First hole band in a continuum model of twisted bilayer MoSe₂ at 4.5°, with a 40 meV bias

Take a moiré period of 4.2 nm and a mass of 0.6 mₑ, rounded so that a wave p = (h, j), in reciprocal vectors 60° apart, costs 189|p|² = 189(h² + hj + j²) meV. Summing over g = (1, 0), (−1, 1), (0, −1), and with illustrative couplings, one valley's holes see −42 Σ cos(g·r + 128°) + 20 in layer 1 and −42 Σ cos(g·r − 128°) − 20 in layer 2. Tunnelling out of layer 2 multiplies by −18 Σ exp(iq·r), over q = (−1/3, −1/3), (2/3, −1/3), (−1/3, 2/3). Bloch vector k has p = k + G + K in layer 1 and k + G − K in layer 2, with K = (1/3, 1/3). G is any reciprocal vector. With bands E₁(k) ≤ E₂(k) ≤ …, bound the first one's width W and the gap Δ = min E₂ − max E₁, and test whether the band is topological.

Bounds not marked as approximate are rounded outwards (lower ones down, upper ones up), scaled squared distances up and margins down. Percentages and bounds on W and Δ come from the printed numbers.

The potential is at least −144.8 and the tunnelling at most 54 in norm, so H ≥ 189|p|² − 198.8. Using that on the waves beyond a cutoff, in the Schur complement, gives a lower matrix to set against Ritz's. At Γ and ±K, combine each wave with its turns by 120°, which takes (1, 0) to (−1, 1), and by 240°, weighted by 1, ωᵐ and ω²ᵐ, with ω = exp(2πi/3). H conserves this rotation index m, and the waves with |p|² ≤ 1/3 give these small matrices:

k | m | layer: diagonal entry | size of coupling | lowest level ≤ | with more waves
Γ | 0 | 1: 63 + 20 − 42 cos 128° ≈ 108.86; 2: 63 − 20 − 42 cos 128° ≈ 68.86 | 36 | 47.7 | [44.0, 44.1]
Γ | 1 | 1: 63 + 20 − 42 cos 248° ≈ 98.73; 2: 63 − 20 − 42 cos 248° ≈ 58.73 | 18 | 51.9 | [44.4, 44.5]
Γ | 2 | 1: 63 + 20 − 42 cos 8° ≈ 41.41; 2: 63 − 20 − 42 cos 8° ≈ 1.41 | 18 | −5.4 | [−13.1, −13.0]
K | 0 | 1: 63 + 20 − 42 cos 128° ≈ 108.86; 2: −20 | 18√3 | −27.1 | [−41.1, −41.0]
K | 1 | 1: 63 + 20 − 42 cos 8° ≈ 41.41 | – | 41.5 | [28.1, 28.2]
K | 2 | 1: 63 + 20 − 42 cos 248° ≈ 98.73 | – | 98.8 | [84.9, 85.0]
−K | 0 | 1: 20; 2: 63 − 20 − 42 cos 128° ≈ 68.86 | 18√3 | 4.9 | [−6.4, −6.3]
−K | 1 | 2: 63 − 20 − 42 cos 8° ≈ 1.41 | – | 1.5 | [−10.9, −10.8]
−K | 2 | 2: 63 − 20 − 42 cos 248° ≈ 58.73 | – | 58.8 | [49.9, 50.0]

In the whole zone |k| ≤ 1/√3, and one lower matrix serves for all levels below 34 if the omitted waves lie higher:

waves | omitted waves at least | upper − lower for E₁ and E₂ at the corners
24 | 189(√(13/3) − 1/√3)² − 198.8 ≈ 229 | up to about 2.0
42 | 189(√(19/3) − 1/√3)² − 198.8 ≈ 512 | up to about 0.044
72 | 189(√(31/3) − 1/√3)² − 198.8 ≈ 1116 | up to about 0.00012

The rotations and a mirror with complex conjugation leave 1/6 of the zone, a triangle with corners Γ = (0, 0), K′ = (2/3, −1/3) and K = (1/3, 1/3) (K′ is equivalent to −K). Cut it into cells, and let μ ≤ E₁ be the lower matrix's least eigenvalue. For any point c, μ − 189|k − c|² is concave in k, so its least value at the corners bounds the whole cell. With rounded entries, four triangles give E₁ ≥ −44.1:

corners | μ there | c | 189 × squared distance to c | least difference
Γ, (1/3, −1/6), (1/6, 1/6) | −13.1, −17.1, −29.3 | (0.19, 0.13) | 14.7, 12.5, 0.2 | −29.6
(1/6, 1/6), (1/3, −1/6), K | −29.3, −17.1, −41.1 | (0.33, 0.21) | 6.8, 26.6, 3.0 | −44.1
(1/3, −1/6), (1/2, 0), K | −17.1, −29.4, −41.1 | (0.33, 0.21) | 26.6, 7.1, 3.0 | −44.1
(1/3, −1/6), K′, (1/2, 0) | −17.1, −10.9, −29.4 | (0.48, −0.02) | 12.2, 14.1, 0.3 | −29.7

From above, freeze each cell's lowest state at its centre. Its energy is convex in k, so the corners prove E₁ ≤ −3.3:

corners | frozen state's energy there
Γ, (1/3, −1/6), (1/6, 1/6) | −4.3, −11.7, −21.7
(1/6, 1/6), (1/3, −1/6), K | −28.6, −3.3, −36.9
(1/3, −1/6), (1/2, 0), K | −3.3, −28.8, −36.8
(1/3, −1/6), K′, (1/2, 0) | −11.5, −3.4, −22.6

E₂ is bounded from below like E₁, after adding to the lower matrix a large multiple of the projector on the centre's lowest state, which has rank one. Conversely, E₁ ≤ −41.0282 at K, E₁ ≥ −10.8566 at K′ and E₂ ≤ −6.3331 at −K, so Δ ≤ 4.5235 and W ≥ 30.1716. The slack is the distance to that, as a share of it. Now bisect the worst cell repeatedly, each half keeping its parent's bound if that is better. Here the corner values and distances aren't rounded.

triangles, at most | min E₁ ≥ | max E₁ ≤ | min E₂ ≥ | W ≤ | slack | time
4 | −43.9 | −3.3 | −7.2 | 40.6 | 35% | 0.2 s
16 | −41.04 | −9.90 | −6.34 | 31.14 | 3.2% | 0.7 s
64 | −41.0361 | −10.8564 | −6.3347 | 30.1797 | 0.027% | 1.2 s

So 30.1716 ≤ W ≤ 30.1797 and 4.5217 ≤ Δ ≤ 4.5235 meV. The band is isolated, with Δ/W ≥ 0.14, and has m = 2, 0 and 1 at Γ, K and −K. Up to sign, their sum is the Chern number modulo 3, so that is a multiple of 3, perhaps zero.

As the phase varies from its 128°, these are the lowest state's m and the least margin by which it lies below the next:

phase | Γ | K | −K
10° | 0, by 77 | 0, by 99 | 0, by 77
40° | 0, by 47 | 0, by 99 | 0, by 61
70° | 0, by 3.4 | 0, by 87 | 0, by 24
100° | 2, by 36 | 0, by 72 | 0, by 1.2
130° | 2, by 45 | 0, by 69 | 1, by 4.4
160° | 2, by 26 | 0, by 77 | 0, by 3.4

So bands 1 and 2 touch at Γ between 70 and 100°, and at −K between 100 and 130°, and at −K between 130 and 160°.